A semiclassical series with a proved remainder for a deep well in hyperbolic space

(a) A particle in four-dimensional hyperbolic space of curvature −1 has H = −∇² + V with V = g²F² and F = (cosh²r + 1) tanh r (ħ²/2m = 1), where r is the distance from a fixed point. E₀ is its lowest energy. Enclose E₀ for every g > 0.
(b) As in (a), with F = (2 cosh²r + 1) tanh r.
(c) As in (a), with F = (4 cosh²r + 1) tanh r.

Bounds are rounded outwards (lower ones down, upper ones up). Percentage gaps come from the rounded numbers as printed.

(a) The ground state has no node, so work among radial states. Here ∇²ψ = ψ″ + 3ψ′ coth r, with weight sinh³r. Put y = sech²r ∈ (0, 1], so that y′ = −2y tanh r, tanh²r = 1 − y.

If exp(−∫W) decays, E₀ lies between the extremes of the local energy U = V + div W − W², where div W = W′ + 3W coth r. With W = gF + W₁, U = g(div F − 2FW₁) + A, where A = div W₁ − W₁². F grows while the corrections stay bounded, so the decay is assured.

Here div F = 5/y + 2 + y, which is 8 where F = 0. W₁ = −((y − 5)/(2(1 + y))) tanh r makes the bracket equal to that everywhere, and A = −(−5 − 93y + 33y² + y³)/(4(1 + y)²). Now
  (1 + y)²(A − 5/4) = 83y/4 − 19y²/2 − y³/4 = y(1 − y)(39/4 + y/4) + 11y ≥ 0
  (1 + y)²(39/8 − A) = 29/8 − 27y/2 + 105y²/8 + y³/4 = (729/58)(y − 29/54)² + 129y²/232 + y³/4 ≥ 0
so 8g + 5/4 ≤ E₀ ≤ 8g + 39/8.

Next add W₂/g, with W₂ = (A − 4)/(2F) = (y(−11 + 50y + y²)/(8(1 + y)³)) tanh r. Then U = 8g + 4 + B/g − W₂²/g², where B = div W₂ − 2W₁W₂ = −y(−11 + 119y − 209y² + 21y³)/(2(1 + y)⁴). Now
  (1 + y)⁴(B + 1/2) = 1/2 + 15y/2 − 113y²/2 + 213y³/2 − 10y⁴ = (y − 3/10)²[y(201/2 − 10y) + 47/10] + 77/1000 + 51y/40 ≥ 0
  (1 + y)⁴(5/2 − B) = 5/2 + 9y/2 + 149y²/2 − 189y³/2 + 13y⁴ = (1 − y)[y²(163/2 − 13y) + 7y + 5/2] ≥ 0
  (1 + y)⁶(1/16 − W₂²) = 1/16 + 3y/8 − 61y²/64 + 1301y³/64 − 1759y⁴/32 + 1201y⁵/32 + 103y⁶/64 + y⁷/64 = (3721/6144)y(y − 48/61)² + y³(y − 2/3)²(2275/96 + 313y/192 + y²/64) + 16y³(y − 3/4)² + y³(10511/55296 − 83y/864) + 1/16 ≥ 0
so 8g + 4 − 1/(2g) − 1/(16g²) ≤ E₀ ≤ 8g + 4 + 5/(2g).

The earlier formula gives the better upper bound at g = 1. At three couplings, the best bounds on E₀ and their gap as a share of the energy itself are
g | lower | upper | numerical (uncertified) | gap
1 | 11.43 | 12.88 | 12.61 | 11%
4 | 35.87 | 36.63 | 36.40 | 2.1%
16 | 131.968 | 132.157 | 132.138 | 0.14%

(b) Here div F = 10/y + 1 + y, which is 12 where F = 0. W₁ = −((y − 10)/(2(2 + y))) tanh r makes the bracket equal to that everywhere, and A = −(−20 − 256y + 59y² + y³)/(4(2 + y)²). Now
  (2 + y)²(A − 5/4) = 59y − 16y² − y³/4 = y(1 − y)(65/4 + y/4) + 171y/4 ≥ 0
  (2 + y)²(37/6 − A) = 59/3 − 118y/3 + 251y²/12 + y³/4 = (59/3)(y − 1)² + 5y²/4 + y³/4 ≥ 0
so 12g + 5/4 ≤ E₀ ≤ 12g + 37/6.

At three couplings, the last bounds on E₀ and their gap as a share of the energy itself are
g | lower | upper | numerical (uncertified) | gap
1 | 13.2 | 18.2 | 17.7 | 28%
4 | 49.2 | 54.2 | 54.0 | 9.3%
16 | 193.2 | 198.2 | 198.0 | 2.5%

(c) Here div F = 20/y − 1 + y, which is 20 where F = 0. W₁ = −((y − 20)/(2(4 + y))) tanh r makes the bracket equal to that everywhere, and A = −(−80 − 792y + 111y² + y³)/(4(4 + y)²). Now
  (4 + y)²(A − 5/4) = 188y − 29y² − y³/4 = y(1 − y)(117/4 + y/4) + 635y/4 ≥ 0
  (4 + y)²(38/5 − A) = 508/5 − 686y/5 + 707y²/20 + y³/4 = (1 − y)[(1 − y)(717/20 + y/4) + 263/4] ≥ 0
so 20g + 5/4 ≤ E₀ ≤ 20g + 38/5.

At three couplings, the last bounds on E₀ and their gap as a share of the energy itself are
g | lower | upper | numerical (uncertified) | gap
1/2 | 11.2 | 17.6 | 16.4 | 39%
2 | 41.2 | 47.6 | 47.2 | 14%
8 | 161.2 | 167.6 | 167.5 | 3.8%